Certifying the spin gap of a C₈H₈ hydrocarbon with one square in the Pariser–Parr–Pople model

The molecule is C₈H₈, with the SMILES C=CC=C1C=CC1=C. Its eight carbons, numbered in that order, have one π orbital each, and the eight bonds are 1–2–…–8 and 4–7. The Hamiltonian is H = −t Σ hᵢⱼ + U Σ nᵢ↑nᵢ↓ + Σ Vᵢⱼ(nᵢ − 1)(nⱼ − 1), where hᵢⱼ = Σσ (c†ᵢσ cⱼσ + h.c.) hops along a bond. Here t = 2.4 eV and U = 11.13 eV. The geometry is idealized as flat, with bonds of 1.4 Å, regular rings, radial bonds from the rings and 120° angles in the chains; 1–2–3–4 and 2–3–4–7 are trans. The last sum has each pair of atoms once. At r Å apart, Vᵢⱼ is the Mataga–Nishimoto form U/(1 + Ur/14.4) rounded to 0.01 eV, which at the shortest distances gives 5.35 eV at 1.40 Å, 4.40 eV at 1.98 Å and 3.87 eV at 2.425 Å.

For eight π electrons in this finite lattice model, E(S) is the lowest energy with total spin S. Which spin lies lowest, and by how much?

Bounds are rounded outwards (lower ones down, upper ones up). Gaps and percentages come from the rounded numbers.

The Hückel levels are ±5.485, ±3.488, ±1.651 and ±1.050 eV, so eight free electrons close a shell below a gap of 2.100 eV. Atom by atom, the frontier orbitals are (0.49, 0.22, −0.40, −0.39, 0.30, 0.52, −0.07, −0.16) at −1.050 eV and (0.49, −0.22, −0.40, 0.39, 0.30, −0.52, −0.07, 0.16) at 1.050 eV. Atoms 1, 3, 5 and 7 form one sublattice, against four in the other, so Ovchinnikov's rule suggests S = 0. The table has the first four of the five possible spins.

S | multiplets | free electrons | E(S) ≤ (numerical eigenvector)
0 | 1,764 | −23.35 | −14.002
1 | 2,352 | −21.25 | −12.789
2 | 720 | −17.95 | −10.840
3 | 63 | −10.97 | −6.724

The trial states suggest Δ = E(1) − E(0) ≈ 1.213 eV, but a positive lower bound on Δ needs a lower bound on E(1) above −14.002 eV. We minimize ⟨H⟩ over moments for which ⟨A†B⟩ is a positive semidefinite matrix, and verify the dual solution in interval arithmetic. The sector enters as ⟨A†Z⟩ = 0 for Z = Σnᵢ − 8 and the total Sᶻ − S and S⁺, which annihilate a multiplet's top state. Moments are averaged over particle–hole conjugation. Rung 0 draws A and B from 1, cᵢσ, nᵢ, nᵢ↑nᵢ↓, cᵢ↑cᵢ↓ and the spins Sᵢ, and each later rung adds a family, all together with adjoints, spin-rotated images and i ↔ j.

rung | added | moments | seconds | E(0) ≥ | E(1) ≥ | Δ ≥ | Δ ≤
0 | – | 136 and 240 | 0.1 | −23.349 | −21.249 | −7.247 | 10.560
1 | nᵢ↓cᵢ↑ on the 8 atoms | 176 and 324 | 0.1 | −16.162 | −15.138 | −1.136 | 3.373
2 | c†c and cc on all 28 pairs (the D, Q and G conditions) | 716 and 1794 | 8.3 | −14.267 | −13.045 | 0.957 | 1.478
3 | Sᶻᵢcⱼ↑ + S⁻ᵢcⱼ↓ on the 8 bonds | 820 and 1992 | 11 | −14.218 | −13.020 | 0.982 | 1.429
4 | nᵢcⱼ↑ on the 8 bonds | 996 and 2352 | 14 | −14.183 | −12.986 | 1.016 | 1.394
5 | c†ⱼ↓cᵢ↑cᵢ↓ on the 8 bonds | 1244 and 2854 | 18 | −14.132 | −12.964 | 1.038 | 1.343
6 | Sᶻᵢcₖ↑ + S⁻ᵢcₖ↓ on the 8 pairs i, k two bonds apart | 1546 and 3530 | 28 | −14.097 | −12.936 | 1.066 | 1.308

Rung 2 is the first to prove Δ > 0, and the last bracket is 20% as wide as the expected gap. For the other spins, rung 1 without the condition on S⁺ gives E(S) ≥ −12.623 eV for all S ≥ 2. So the ground state is a singlet, as the sublattice count suggested, and these bounds put every other spin at least 1.066 eV higher. Here the sectors are small enough for verified Cholesky factorizations of H − E. With the numerical eigenvectors they give −14.0024 ≤ E(0) ≤ −14.0023 eV and −12.7900 ≤ E(1) ≤ −12.7899 eV, so 1.2123 ≤ Δ ≤ 1.2125 eV. The differences of each rung's two lower bounds, 1.024, 1.222, 1.198, 1.197, 1.168 and 1.161 eV from rung 1 on, are only estimates. At rung 3, a rotation-invariant mixture with only ⟨S²⟩ ≥ 2 has 820 moments and gives E(1) ≥ −13.649 eV, a loss of 0.629 eV. Keeping Sᶻ = 1 but dropping the condition on S⁺ gives −13.023 eV, a loss of 0.003 eV.

Some uncertified moments at rung 6, beside the trial states', are:

moment | S = 0, optimum | S = 0, trial | S = 1, optimum | S = 1, trial
⟨Sᶻ₁⟩ | 0.000 | 0.000 | 0.272 | 0.297
⟨Sᶻ₂⟩ | 0.000 | 0.000 | −0.014 | −0.030
⟨Sᶻ₃⟩ | 0.000 | 0.000 | 0.163 | 0.185
⟨Sᶻ₄⟩ | 0.000 | 0.000 | 0.138 | 0.158
⟨Sᶻ₅⟩ | 0.000 | 0.000 | 0.067 | 0.029
⟨Sᶻ₆⟩ | 0.000 | 0.000 | 0.270 | 0.285
⟨Sᶻ₇⟩ | 0.000 | 0.000 | −0.009 | −0.024
⟨Sᶻ₈⟩ | 0.000 | 0.000 | 0.112 | 0.099
⟨h₁₂⟩ | 1.509 | 1.539 | 1.136 | 1.126
⟨h₂₃⟩ | 0.852 | 0.820 | 1.187 | 1.228
⟨h₃₄⟩ | 1.353 | 1.375 | 0.805 | 0.715
⟨h₄₅⟩ | 0.756 | 0.729 | 1.073 | 1.105
⟨h₄₇⟩ | 0.577 | 0.559 | 0.606 | 0.608
⟨h₅₆⟩ | 1.335 | 1.378 | 0.841 | 0.873
⟨h₆₇⟩ | 0.688 | 0.678 | 0.774 | 0.731
⟨h₇₈⟩ | 1.499 | 1.519 | 1.353 | 1.414
electrons per orbital at −1.651 | 1.787 | 1.793 | 1.666 | 1.690
electrons per orbital at −1.050 | 1.704 | 1.722 | 1.146 | 1.119
electrons per orbital at 1.050 | 0.296 | 0.278 | 0.854 | 0.881
electrons per orbital at 1.651 | 0.213 | 0.207 | 0.334 | 0.310

For the plain Hubbard model on the same graph, in units of t, the first rungs give these lower bounds on Δ.

model | E(0) ≤ | E(1) ≤ | difference | rung 1 | rung 2 | rung 3 | rung 4
Hubbard, U = 1t | −7.912 | −7.208 | 0.704 | 0.511 | 0.687 | 0.690 | 0.691
Hubbard, U = 2t | −6.452 | −5.887 | 0.565 | 0.137 | 0.494 | 0.506 | 0.512
Hubbard, U = 4t | −4.455 | −4.096 | 0.359 | −0.289 | 0.160 | 0.216 | 0.233